Quantum bond vibrations in the anion of calicene, C₈H₆⁻

In a Su–Schrieffer–Heeger model without Coulomb terms, 9 π electrons in all, each of spin ½, move on 8 carbon atoms, bonded along 1–2–3–4–5–6–7–8–4, 1–3. The one-electron matrix h has −t on each of the 9 bonds, and each t is the coordinate of its own untruncated oscillator, with the potential (t − 1)²/κ and the quantum ω. In units of an unstrained bond's hopping, κ = 0.8 and ω = 0.05. Enclose the ground energy E, counted from the free oscillators' zero-point energy.

Bounds are rounded outwards (lower ones down, upper ones up), and both terms of a bond's energy are rounded so as to lower it. The tables' gaps come from the printed numbers.

At t = 1, det(x + h) = (x + 1)(x² + x − 1)(x⁵ − 2x⁴ − 5x³ + 9x² + 4x − 5). The occupied Hückel levels are −2.359, −1.816, −0.677, −0.618, 0.871, the last singly, which before rounding give −10.068. A Lewis structure that doubles 1–2, 3–4, 5–6, at t = 1.8, gives E ≤ −3·2.8 = −8.4.

At any geometry the electrons' energy is at least −tr|X| + μ, with X = h − μ, and tr|X| ≤ tr(A + XA⁻¹X)/2 for every matrix A > 0. That is quadratic in the t's, so H lies above a set of softened harmonic oscillators. For μ = 0 and a diagonal A, each atom adds −A/2. A bond gains −ct², with c the mean of 1/A on its two atoms, and its ground energy is −c/(1 − κc) + (ω/2)(√(1 − κc) − 1).
A = 2.3, as in McClelland's bound, gives E ≥ −8·1.15 − 9(0.6667 + 0.0049) = −15.2444. Better, take A = 2.2 on the six atoms with two bonds and 2.6 on the two atoms with three bonds:
four bonds of type 2–2: c = 5/11, 1 − κc = 7/11, energy −0.7143 − 0.0051
four bonds of type 2–3: c = 60/143, 1 − κc = 95/143, energy −0.6316 − 0.0047
one bond of type 3–3: c = 5/13, 1 − κc = 9/13, energy −0.5556 − 0.0042
So E ≥ −(6·2.2 + 2·2.6)/2 − 4·0.7194 − 4·0.6363 − 1·0.5598 = −15.1826.

From above, relaxing the bonds to t = 1 + κp, with p the bond order, moves the levels to −3.35, −2.66, −1.04, −0.93, 1.06, at an elastic cost of 2.431. From the unrounded levels, that determinant gives E ≤ −12.477, and mixing in states with one phonon and one electron–hole pair gives E ≤ −12.499 (20 ms). The tables give upper minus lower bound relative to the upper bound's gain over Hückel, here 2.431. The choice A = |X|, with μ at the Fermi level, makes the inequality exact at one geometry, but here μ lies on the half-filled level, so |X| is singular. The first two rows are worked above, and the last bound is a separate certificate with a full matrix A.
A | E ≥ | gap
a number | −15.2444 | 113%
by number of bonds | −15.1826 | 110%
optimized (0.2 s) | −12.836 | 14%

The optimized A leaves frequencies of 0.04, 0.10, 0.46, 0.66, 0.69, 0.70, 0.76, 0.77, 0.81 times ω. Against the determinant it loses 0.359, 72% of that in the potential's minimum and 28% in zero-point energy, while the phonon admixture gains 0.022. Uncertified:
bonds | relaxed t | mean t in the lower bound
1–2 | 1.70 | 1.55
1–3, 2–3 | 1.26 | 1.32
3–4 | 1.43 | 1.37
4–5, 4–8 | 1.43 | 1.45
5–6, 7–8 | 1.51 | 1.52
6–7 | 1.51 | 1.50

one change | range of relaxed t | E ≥, optimized A | E ≤ | gap
ω = 0.03 | as above | −12.795 | −12.491 | 13%
ω = 0.3 | as above | −13.288 | −12.586 | 28%
ω = 0.5 | as above | −13.594 | −12.641 | 37%
ω = 1 | as above | −14.253 | −12.745 | 56%
κ = 0.1 | 1.04 to 1.08 | −10.441 | −10.371 | 23%
κ = 0.2 | 1.07 to 1.17 | −10.783 | −10.674 | 18%
κ = 0.3 | 1.10 to 1.26 | −11.122 | −10.977 | 16%
κ = 1.2 | 1.36 to 2.07 | −14.225 | −13.724 | 14%
κ = 1.5 | 1.43 to 2.35 | −15.274 | −14.647 | 14%